Flux 0 or π in the extended Hubbard model on the chain of corner-sharing tetrahedra

Spin-½ electrons move on an infinite one-dimensional lattice with sites A, B and C in each cell. Each cell's bonds, with the far end's cell offset in brackets, are of three types:
  α: A–B, A–C, B–A(1), C–A(1)
  β: B–C
  γ: A–A(1)
Coordination numbers are 6 for A, and 3 for B and C.

  H = Σ_bonds [−t T_ij + V n_i n_j] + Σ_sites U d_i,

with T_ij = Σ_σ (c†_iσ c_jσ + h.c.), n_i = n_i↑ + n_i↓ and d_i = n_i↑ n_i↓. Here t = 1, V = 1 and U = 4. In a second model t has the opposite sign on A–A(1), in every cell. Which has the lower ground-state energy per site e, at n = 1/3, 2/3, 1, 4/3 and 5/3 electrons per site?

Bounds are rounded outwards (lower ones down, upper ones up). Gaps come from the printed numbers.

Only the product of signs around a ring matters. The mean diagonal element of the k-th power of the matrix −t_ij sums closed walks of k steps. For k = 2 to 5 it is 4, −8, 40 and −140 in the first model, and 4, 0, 88/3 and 20 in the second, so rings of three sites tell them apart.

Lower bounds come from Anderson's argument. In a symmetry-averaged state equivalent terms have equal means, so one cell of H − μ Σ n_i has the same mean as any cluster operator h with the same total coefficient for each type of term. That mean is at least the lowest level of h over all particle numbers. The equivalent sites are B ~ C. In the second model the symmetries may change signs of c, so within a type a hopping on a reversed bond counts with a minus sign. The coefficients are optimized on the sites A0 B0 C0 A1, and then on A0 B0 C0 A1 B1 C1 A2 B2, in 5 s a point. Sites are named by position, so B1 is site B of cell 1. Upper bounds are from matrix-product states of bond dimension up to 56. The gap between the two is given relative to the energy that the upper bound gains over uncorrelated sites, filled at random so as to minimize just the on-site terms.

For the first model at n = 1, with sites numbered from 1 as listed, the coefficients on four sites, at μ = 6.46, round to
  h = −4(T_12 + T_13 + T_24 + T_34)/4 − T_23 − T_14 + 4(d_1 + d_4)/2 + 8(d_2 + d_3)/2 + 4(n_1 n_2 + n_1 n_3 + n_2 n_4 + n_3 n_4)/4 + n_2 n_3 + n_1 n_4 − 6.46(n_1 + n_4)/2 − 12.92(n_2 + n_3)/2.
With 0, 1, 2, … electrons the lowest levels are about 0.00, −8.42, −15.10, −17.451, −17.451, −15.76, −12.93, −8.53, −2.76. The proved minimum gives e ≥ [−17.4514 + 6.46 × 3]/3 ≥ 0.642.

For the second, the coefficients on four sites, at μ = 5.69, round to
  h = −4(T_12 + T_13 + T_24 + T_34)/4 − T_23 + T_14 + 4(d_1 + d_4)/2 + 8(d_2 + d_3)/2 + 4(n_1 n_2 + n_1 n_3 + n_2 n_4 + n_3 n_4)/4 + n_2 n_3 + n_1 n_4 − 5.69(n_1 + n_4)/2 − 11.38(n_2 + n_3)/2.
The levels are about 0.00, −7.41, −12.96, −14.74, −15.054, −14.27, −11.19, −5.33, 1.86. The proved minimum gives e ≥ [−15.0539 + 5.69 × 3]/3 ≥ 0.672.

The table's other lower bounds, including all those on 8 sites, come from separate certificates that are not shown. Unless stated otherwise, what follows uses the better lower bound in each row.
n | model | lower bound, 4 sites | lower bound, 8 sites | upper bound | uncorrelated sites | gap
1/3 | first | −1.222 | −1.048 | −0.977 | 0.222 | 5.9%
1/3 | second | −0.786 | −0.737 | −0.721 | 0.222 | 1.7%
2/3 | first | −0.976 | −0.790 | −0.782 | 0.889 | 0.48%
2/3 | second | −0.746 | −0.662 | −0.611 | 0.889 | 3.4%
1 | first | 0.642 | 0.768 | 0.784 | 2.000 | 1.3%
1 | second | 0.672 | 0.831 | 0.930 | 2.000 | 9.3%
4/3 | first | 3.101 | 3.179 | 3.190 | 4.889 | 0.65%
4/3 | second | 2.978 | 3.169 | 3.277 | 4.889 | 6.7%
5/3 | first | 6.473 | 6.639 | 6.678 | 8.222 | 2.5%
5/3 | second | 6.156 | 6.411 | 6.489 | 8.222 | 4.5%

The second energy minus the first lies, at
  n = 1/3: between −0.737 + 0.977 = 0.24 and −0.721 + 1.048 = 0.327, so the first model is lower.
  n = 2/3: between −0.662 + 0.782 = 0.12 and −0.611 + 0.790 = 0.179, so the first model is lower.
  n = 1: between 0.831 − 0.784 = 0.047 and 0.930 − 0.768 = 0.162, so the first model is lower.
  n = 4/3: between 3.169 − 3.190 = −0.021 and 3.277 − 3.179 = 0.098, so these bounds do not decide. The trial energies differ by 0.087.
  n = 5/3: between 6.411 − 6.678 = −0.267 and 6.489 − 6.639 = −0.15, so the second model is lower.
The 4-site bounds already decide n = 1/3 and 2/3. By continuity the two energies cross between n = 1 and 5/3.